Four bosons in a lattice of five wells, in one dimension

Four bosons (ħ = m = 1) move in the continuum between hard walls at x = ±5, in the potential v(x) = −2 cos(πx). They have the softened dipolar repulsion w(r) = 1/(r² + 1)^(3/2). E is the lowest level, and E′ the second level.

Bounds, including those on one-particle levels and Onsager's cost, are rounded outwards (lower ones down, upper ones up). Gaps come from the printed numbers.

The lowest one-particle levels are:
orbital | free wavenumber | energy to first order in v | certified at least
1 | (1/10)π | 0.049 + 0 | −0.344
2 | (1/5)π | 0.197 + 0 | −0.240
3 | (3/10)π | 0.444 + 0 | −0.086
4 | (2/5)π | 0.790 + 0 | 0.070
5 | (1/2)π | 1.234 − 1.000 | 0.142
Dropping w gives E ≥ −4 × 0.344 = −1.376.

Onsager: w is positive definite, so the four particles with countercharges 0.3, 0.8, 0.8 and 0.3 at −3.75, −1.5, 1.5 and 3.75 have energy ≥ 0, self-terms included. In place of their repulsion, v gains 0.3w(|x + 3.75|) + 0.8w(|x + 1.5|) + 0.8w(|x − 1.5|) + 0.3w(|x − 3.75|), at a cost of ½(4 + 0.3² + 0.8² + 0.8² + 0.3²)w(0) + 0.48w(2.25) + 0.64w(3) + 0.48w(5.25) + 0.09w(7.5) ≤ 2.786. The new levels give E ≥ 4 × 0.101 − 2.786 = −2.382, worse than dropping w.

A preliminary trial state gives E ≤ −0.5. Bazley's inequality w ≥ P[P(w + c)⁻¹P]⁻¹P − c holds for any projection P and shift c > 0. If P keeps the orbital products with energy under the cutoff −0.5 + 6c, all others stay at or above −0.5, and a finite matrix gives the bound. Projected singly, the pairs in the orbitals (1,1,1,1), even or odd under exchange, would trade means for harmonic means:
pair | number | ⟨w⟩ | 1/⟨1/(w + 0.05)⟩ − 0.05
(1,1) even | 6 | 0.282 | 0.085
First order is about −1.376 + 6 × 0.282 ≈ 0.316. The cutoff −0.2 keeps 43 states and gives −0.592. The best trial state's main configurations in the first eight orbitals have these uncertified weights.
orbitals | energy | in that matrix's lowest state | in the best trial state
(1,1,1,3) | −3 × 0.344 − 0.086 = −1.118 | 0.3127 | 0.2836
(1,1,1,1) | −4 × 0.344 = −1.376 | 0.2324 | 0.2349
(1,1,2,2) | −2 × 0.344 − 2 × 0.240 = −1.168 | 0.1274 | 0.1295
(1,1,1,5) | −3 × 0.344 + 0.142 = −0.890 | 0.0814 | 0.0676
(1,1,4,4) | −2 × 0.344 + 2 × 0.070 = −0.548 | 0.0547 | 0.0510
(1,1,2,4) | −2 × 0.344 − 0.240 + 0.070 = −0.858 | 0.0469 | 0.0420
(1,3,3,3) | −0.344 − 3 × 0.086 = −0.602 | 0.0195 | 0.0271
all others | – | 0.1250 | 0.1643

Rayleigh–Ritz gives upper bounds, and gaps are relative to w's effect, 0.867.
c | cutoff | states | lower | upper | gap | time
0.05 | −0.2 | 43 | −0.60 | −0.47 | 15% | 70 ms
0.5 | 2.5 | 122 | −0.522 | −0.506 | 1.8% | 0.12 s
1 | 5.5 | 303 | −0.5115 | −0.5082 | 0.38% | 0.20 s
2 | 11.5 | 968 | −0.50896 | −0.50866 | 0.035% | 0.95 s
So −0.50896 ≤ E ≤ −0.50866. The trial state has ⟨Σw⟩ ≈ 0.511 and largest natural occupations 2.875, 0.596, 0.281, 0.155.

The same method encloses the other states.
state | bound without w | main orbitals and weight | lower | upper | minus E
second level | −1.272 | (1,2,2,2), 28% | −0.37446 | −0.37420 | [0.13420, 0.13476]
third level | −1.168 | (1,1,2,4), 14% | −0.23189 | −0.23162 | [0.27677, 0.27734]

Other repulsions give:
w | E | E′ − E
0.1/(r² + 1)^(3/2) | [−1.22365, −1.22357] | [0.12444, 0.12462]
0.25/(r² + 1)^(3/2) | [−1.04608, −1.04579] | [0.13821, 0.13883]
0.5/(r² + 1)^(3/2) | [−0.82088, −0.82024] | [0.13600, 0.13718]
1.5/(r² + 1)^(3/2) | [−0.28507, −0.28437] | [0.14641, 0.14772]